A quantum dot of 22 unit cubes in three layers

Layer 1:
· · · ·
A B C ·
D E F ·
G H · ·

Layer 2:
· I J ·
K L M ·
N O P Q
R · · ·

Layer 3:
· · · ·
S T · ·
U V · ·
· · · ·

Layers are stacked along z, with x to the right and y up the page. Bound the lowest eigenvalue λ of the continuum −∇² in the union of A to V, with ψ = 0 on its surface. How much does λ rise when one cube is removed?

Bounds, including those on each rise, are rounded outwards (lower ones down, upper ones up). Gaps and rises come from the printed bounds.

Enlarging the dot lowers λ, so the enclosing 4×4×3 box gives λ ≥ π²(1/16 + 1/16 + 1/9) ≥ 2.330. The ball of the same volume 22, with a radius just under 1.7383, lies lower too (Faber–Krahn), so λ ≥ π²/1.7383² ≥ 3.266. Along a wall-to-wall chord of length ℓ, the kinetic energy is at least π²/ℓ² per unit probability. Summed over the axis-parallel chords through a point, 1/ℓ² is 1/16 + 1/9 + 1/9 = 41/144 in N and O; 1/9 + 1/9 + 1/9 = 1/3 in A, B, D, E, K and L; 1/16 + 1/9 + 1/4 = 61/144 in P; 1/9 + 1/9 + 1/4 = 17/36 in M; 1/9 + 1/4 + 1/4 = 11/18 in C, F, G, S, T, U and V; 1/9 + 1/4 + 1 = 49/36 in H, I, J and R; and no less in Q. So λ ≥ 41π²/144 ≥ 2.810.

A plane section, which costs at least its own lowest level (certified separately), can replace two of the chords. Each cube then pays for its section and for the chord normal to it.

normal | sections and their lower bounds | a cheapest cube | λ ≥
x | ADGKNRSU 2.72; BEHILOTV 3.20; CFJMP 4.69; Q 19.73 | N: 2.72 + π²/16 | 3.33
y | DEFNOPQUV 2.69; ABCKLMST 2.72; GHR 9.58; IJ 12.33 | D: 2.69 + π²/9 | 3.78
z | IJKLMNOPQR 2.64; ABCDEFGH 2.72; STUV 4.93 | K: 2.64 + π²/9 | 3.73

The inscribed 3×2×2 box ABCDEFKLMNOP gives λ ≤ 11π²/18 ≤ 6.032. A better trial state mixes the normalized ground states of four boxes, each extended by zero: u₁ on ABCDEFKLMNOP (3×2×2, level 6.032), u₂ on ABDEKLNOSTUV (2×2×3, level 6.032), u₃ on ADGKNR (1×3×2, level 13.44) and u₄ on IJLMOP (2×3×1, level 13.44). Where they overlap, (∫uᵢuⱼ, ∫∇uᵢ·∇uⱼ) is (0.656, 3.06) for u₁u₂; (0.290, 1.36) for u₁u₃; (0.394, 1.84) for u₁u₄ and u₂u₃; (0.184, −0.0506) for u₂u₄. These are rounded to the safe side, and ψ = 9u₁ + 10u₂ + u₃ + 2u₄ has ∫ψ² ≥ 338.724 and ∫|∇ψ|² ≤ 1835.288, so λ ≤ 5.419.

Hersch's method gives each shared face its own number p, and adds p∫ψ² over that face to the energy on one side and −p∫ψ² on the other, which changes nothing in total. Each cube then separates into intervals with these Robin coefficients at their ends (∞ at walls), and λ is at least the lowest cube's level. The table gives each interval's two coefficients and its ground state, with rounded constants and coordinates measured within the cube, and adds up the exact levels, each rounded down.

cube | x ends: ground state | y | z | level ≥
A | (∞, −0.5): sin(1.17x) | (−0.2, ∞): sin(1.43(1−y)) | (∞, −0.6): sin(1.05z) | 1.35 + 2.05 + 1.10 = 4.50
B | (0.5, 0.6): cos(1.00x − 0.46) | (0.1, ∞): sin(1.63(1−y)) | (∞, −0.7): sin(0.921z) | 1.00 + 2.66 + 0.84 = 4.50
C | (−0.6, ∞): sin(1.05(1−x)) | (0.1, ∞): sin(1.63(1−y)) | (∞, −0.7): sin(0.921z) | 1.10 + 2.66 + 0.84 = 4.60
D | (∞, −0.4): sin(1.26x) | (1.4, 0.2): cos(1.09y − 0.91) | (∞, −0.3): sin(1.35z) | 1.59 + 1.18 + 1.82 = 4.59
E | (0.4, 0.8): cos(1.03x − 0.37) | (2.7, −0.1): sin(1.09y + 0.39) | (∞, −0.1): sin(1.50z) | 1.06 + 1.19 + 2.26 = 4.51
F | (−0.8, ∞): sin(0.759(1−x)) | (∞, −0.1): sin(1.50y) | (∞, −0.3): sin(1.35z) | 0.57 + 2.26 + 1.82 = 4.65
G | (∞, 0.3): sin(1.74x) | (∞, −1.4): sinh(1.14y) | (∞, 0.3): sin(1.74z) | 3.03 − 1.31 + 3.03 = 4.75
H | (−0.3, ∞): sin(1.35(1−x)) | (∞, −2.7): sinh(2.67y) | (∞, ∞): sin(πz) | 1.82 − 7.16 + 9.86 = 4.52
I | (∞, 1.2): sin(2.09x) | (−3.1, ∞): sinh(3.09(1−y)) | (∞, ∞): sin(πz) | 4.37 − 9.54 + 9.86 = 4.69
J | (−1.2, ∞): sinh(0.790(1−x)) | (−2.2, ∞): sinh(2.14(1−y)) | (∞, ∞): sin(πz) | −0.63 − 4.58 + 9.86 = 4.65
K | (∞, −0.7): sin(0.921x) | (0, ∞): cos(πy/2) | (0.6, 0.8): cos(1.12z − 0.49) | 0.84 + 2.46 + 1.24 = 4.54
L | (0.7, 1.1): cos(1.24x − 0.51) | (−0.1, 3.1): sin(1.13(1−y) + 0.35) | (0.7, 1.4): cos(1.31z − 0.49) | 1.53 + 1.28 + 1.71 = 4.52
M | (−1.1, ∞): sinh(0.553(1−x)) | (0, 2.2): cos(1.11y) | (0.7, ∞): sin(1.92(1−z)) | −0.31 + 1.22 + 3.68 = 4.59
N | (∞, −0.1): sin(1.50x) | (2.7, 0): cos(1.16(1−y)) | (0.3, 0.9): cos(1.01z − 0.29) | 2.26 + 1.35 + 1.02 = 4.63
O | (0.1, 1.1): cos(0.958x − 0.10) | (∞, 0.1): sin(1.63y) | (0.1, 1.2): cos(0.985z − 0.10) | 0.91 + 2.66 + 0.96 = 4.53
P | (−1.1, 3.9): sinh(0.888(1−x) + 0.23) | (∞, 0): sin(πy/2) | (0.3, ∞): sin(1.74(1−z)) | −0.79 + 2.46 + 3.03 = 4.70
Q | (−3.9, ∞): sinh(3.90(1−x)) | (∞, ∞): sin(πy) | (∞, ∞): sin(πz) | −15.19 + 9.86 + 9.86 = 4.53
R | (∞, ∞): sin(πx) | (∞, −2.7): sinh(2.67y) | (−0.3, ∞): sin(1.35(1−z)) | 9.86 − 7.16 + 1.82 = 4.52
S | (∞, −0.4): sin(1.26x) | (0, ∞): cos(πy/2) | (−0.8, ∞): sin(0.759(1−z)) | 1.59 + 2.46 + 0.57 = 4.62
T | (0.4, ∞): sin(1.79(1−x)) | (0.1, ∞): sin(1.63(1−y)) | (−1.4, ∞): sinh(1.14(1−z)) | 3.20 + 2.66 − 1.31 = 4.55
U | (∞, −0.3): sin(1.35x) | (∞, 0): sin(πy/2) | (−0.9, ∞): sin(0.542(1−z)) | 1.82 + 2.46 + 0.29 = 4.57
V | (0.3, ∞): sin(1.74(1−x)) | (∞, −0.1): sin(1.50y) | (−1.2, ∞): sinh(0.790(1−z)) | 3.03 + 2.26 − 0.63 = 4.66

Hence λ ≥ 4.50, set by A and B, which beats the planes' 3.78. Subdividing tightens this. Each row below uses the optimal p on its grid for the lower bound, and Rayleigh–Ritz with piecewise triquadratic functions for the upper one. Graded parts grow as 1:3:5 from both ends.

parts per side | numbers p | functions | lower | upper | gap/upper | time
1 | 37 | 81 | 4.57 | 4.97 | 8.0% | 10 ms
2 equal | 412 | 987 | 4.69 | 4.90 | 4.3% | 80 ms
4 equal | 3760 | 9495 | 4.779 | 4.879 | 2.0% | 1.2 s
4 graded | 3760 | 9495 | 4.803 | 4.873 | 1.4% | 1.4 s
6 graded | 13212 | 33971 | 4.833 | 4.869 | 0.74% | 17 s

Removing a cube can only raise λ. The same method encloses the new level, here for seven of the cubes, favouring the well-occupied ones, beside the (uncertified) probability that each held before. Rises are measured from [4.833, 4.869].

removed | probability | lower | upper | rise
E | 9.6% | 6.21 | 6.36 | 27% to 32%
K | 8.0% | 6.09 | 6.25 | 25% to 30%
L | 19% | 7.94 | 8.21 | 63% to 70%
M | 3.5% | 5.406 | 5.482 | 11% to 14%
N | 9.3% | 6.10 | 6.25 | 25% to 30%
O | 17% | 8.31 | 8.64 | 70% to 79%
P, which cuts off Q | 2.9% | 5.358 | 5.445 | 10% to 13%